XY network of six spins with a mode that stretches one bond and shortens another

With Pauli matrices X, Y, Z, and no cut-off on the quanta, whose energy is the unit,
H = h + a†a + gV(a + a†), g = 0.4,
h = 0.5(X₁X₂ + Y₁Y₂ + X₁X₄ + Y₁Y₄ + X₂X₃ + Y₂Y₃ + X₂X₅ + Y₂Y₅ + X₂X₆ + Y₂Y₆ + X₃X₄ + Y₃Y₄ + X₃X₆ + Y₃Y₆ + X₄X₅ + Y₄Y₅ + X₄X₆ + Y₄Y₆ + X₅X₆ + Y₅Y₆),
V = X₃X₆ + Y₃Y₆ − X₅X₆ − Y₅Y₆.
Enclose the lowest energy E.

Bounds are rounded outwards (lower ones down, upper ones up). Gaps come from the printed numbers.

h has the lowest level −4.198. With |A|² = A†A, dropping |a + gV|² leaves h − 0.16V² ≥ −5.018, where
V² = 4 − 2(X₃X₅ + Y₃Y₅ + Z₃Z₆ + Z₅Z₆).
The bound ignores the commutators
C = [h, V] = i(X₂Y₃Z₆ + X₂Z₃Y₆ − Y₂X₃Z₆ − Y₂Z₃X₆ − X₂Y₅Z₆ − X₂Z₅Y₆ + Y₂X₅Z₆ + Y₂Z₅X₆ − X₃Y₄Z₆ + Y₃X₄Z₆ + Z₃X₄Y₆ − Z₃Y₄X₆ − X₄Y₅Z₆ − X₄Z₅Y₆ + Y₄X₅Z₆ + Y₄Z₅X₆) − 2i(X₃Y₅Z₆ − Y₃X₅Z₆),
D = [V, C] = −2(X₂X₃ + Y₂Y₃ + X₂X₅ + Y₂Y₅ + X₃X₄ + Y₃Y₄ + X₄X₅ + Y₄Y₅) − 4(X₂X₆ + Y₂Y₆ + X₃X₆ + Y₃Y₆ + X₄X₆ + Y₄Y₆ + X₅X₆ + Y₅Y₆) − 2(X₂X₃Y₅Y₆ − X₂X₃Z₅Z₆ + X₂Y₃X₅Y₆ − X₂Z₃X₅Z₆ + Y₂X₃Y₅X₆ + Y₂Y₃X₅X₆ − Y₂Y₃Z₅Z₆ − Y₂Z₃Y₅Z₆ + X₃X₄Y₅Y₆ − X₃X₄Z₅Z₆ + X₃Y₄Y₅X₆ + Y₃X₄X₅Y₆ + Y₃Y₄X₅X₆ − Y₃Y₄Z₅Z₆ − Z₃X₄X₅Z₆ − Z₃Y₄Y₅Z₆) + 4(X₂Y₃Y₅X₆ + Y₂X₃X₅Y₆ + X₃Y₄X₅Y₆ + Y₃X₄Y₅X₆),
C†C = 24 + 4(X₂X₃ + Y₂Y₃ + X₂X₅ + Y₂Y₅ − Z₂Z₆ + X₃X₄ + Y₃Y₄ − X₃X₅ − Y₃Y₅ + X₃X₆ + Y₃Y₆ + X₄X₅ + Y₄Y₅ − Z₄Z₆ + X₅X₆ + Y₅Y₆) − 2(Z₂Z₃ + Z₂Z₅ + Z₃Z₄ + Z₄Z₅) + 8(X₂X₄ + Y₂Y₄) − 16Z₃Z₅ + 2(X₂X₃Y₄Y₅ + X₂Y₃Y₄X₅ + Y₂X₃X₄Y₅ + Y₂Y₃X₄X₅ + X₂X₃Y₄Y₆ + X₂Y₃Y₄X₆ + Y₂X₃X₄Y₆ + Y₂Y₃X₄X₆ − Z₂X₃Z₅X₆ − Z₂Y₃Z₅Y₆ − Z₂Z₃X₅X₆ − Z₂Z₃Y₅Y₆ + X₂Y₄X₅Y₆ + X₂Y₄Y₅X₆ + Y₂X₄X₅Y₆ + Y₂X₄Y₅X₆ − X₃Z₄Z₅X₆ − Y₃Z₄Z₅Y₆ − Z₃Z₄X₅X₆ − Z₃Z₄Y₅Y₆) − 4(X₂Y₃X₄Y₅ + X₂Z₃X₄Z₅ + Y₂X₃Y₄X₅ + Y₂Z₃Y₄Z₅ − X₂X₃X₄X₆ − Y₂Y₃Y₄Y₆ − Z₂Z₃Z₅Z₆ − X₂X₄X₅X₆ − Y₂Y₄Y₅Y₆ − Z₃Z₄Z₅Z₆) + 8(X₂X₃X₅X₆ + X₂Y₃Y₅X₆ + Y₂X₃X₅Y₆ + Y₂Y₃Y₅Y₆ + X₃X₄X₅X₆ + X₃Y₄X₅Y₆ + Y₃X₄Y₅X₆ + Y₃Y₄Y₅Y₆).

Eigenstates have ⟨[H, Va]⟩ = ⟨(C − V)a − gV²⟩ = 0. Adding cg times this and its adjoint turns the square into |a + g(1 − c)V − gcC|², and leaves h − g²[(1 + c²)V² − c(1 − c)D + c²C†C]. Its lowest level, a lower bound on E for any c, is at least −4.872 at c = 0.15, −4.857 at 0.2, −4.857 at 0.25, −5.155 at 0.3 and −6.453 at 0.4 (near the best of eleven values tried, 20 ms in all). For c = 0.25 the operator is
h − 0.17V² + 0.03D − 0.01C†C.

The adiabatic bound works with the coordinate q = (a + a†)/2 instead. The zero-point energy of an oscillator of frequency κ gives a†a ≥ (1 − κ²)q² − (1 − κ)/2, and what is left can be minimized at each q. The lowest level of h + 0.8qV is concave in q, so it lies above its chords, and its slope is at most 2.32 in size. At q = 0, ±0.2, …, ±1.4 it is at least −4.199, −4.283, −4.499, −4.789, −5.121, −5.478, −5.852, −6.237. With κ = 0.25 the worst piece is −3.693 − 1.785q + 0.9375q² − 0.375, at q ≈ 0.952, so E ≥ −4.918. A finer and wider grid gives −4.917 at κ = 0.25, and a coherent state at q = 0.9 gives E ≤ −4.486.

Ritz gives −4.491 with 1 quantum, −4.591 with 2, −4.6426 with 4 and −4.6468491 with 8. From below, E ≥ x if every 64×64 pivot Fₙ = h + n − x − (n + 1)g²VFₙ₊₁⁻¹V is positive, where a completed square shows Fₙ ≥ n/2 for large n. With that and Ritz at 19 quanta, E is in [−4.6468522, −4.6468521] (70 ms). Relative to the shift from h's level (≈ 0.449) the gaps are 83% (square), 47% (commutator) and 60% (adiabatic).

uncertified means | h | V² | D | C†C
lowest level at c = 0 | −4.14 | 5.48 | 9.97 | 4.53
at c = 0.25 | −3.99 | 6.08 | 6.17 | 1.57
Ritz state, with ⟨a†a⟩ ≈ 0.47 | −3.87 | 5.89 | 12.91 | 28.44

As g varies, with the lower bounds on the left:
g | square | commutator (c) | adiabatic (κ) | E | coherent state
0.1 | −4.246 | −4.231 (0.25) | −4.234 (0.93) | [−4.219, −4.218] | −4.198
0.2 | −4.392 | −4.332 (0.25) | −4.347 (0.75) | [−4.285, −4.284] | −4.198
0.3 | −4.645 | −4.524 (0.25) | −4.558 (0.45) | [−4.413, −4.412] | −4.217
0.4 | −5.018 | −4.857 (0.25) | −4.917 (0.25) | [−4.647, −4.646] | −4.486
0.6 | −6.188 | −6.109 (0.1) | −6.185 (0.1) | [−5.743, −5.742] | −5.709
0.8 | −8.012 | −8.010 (0.01) | −8.207 (0.05) | [−7.734, −7.733] | −7.719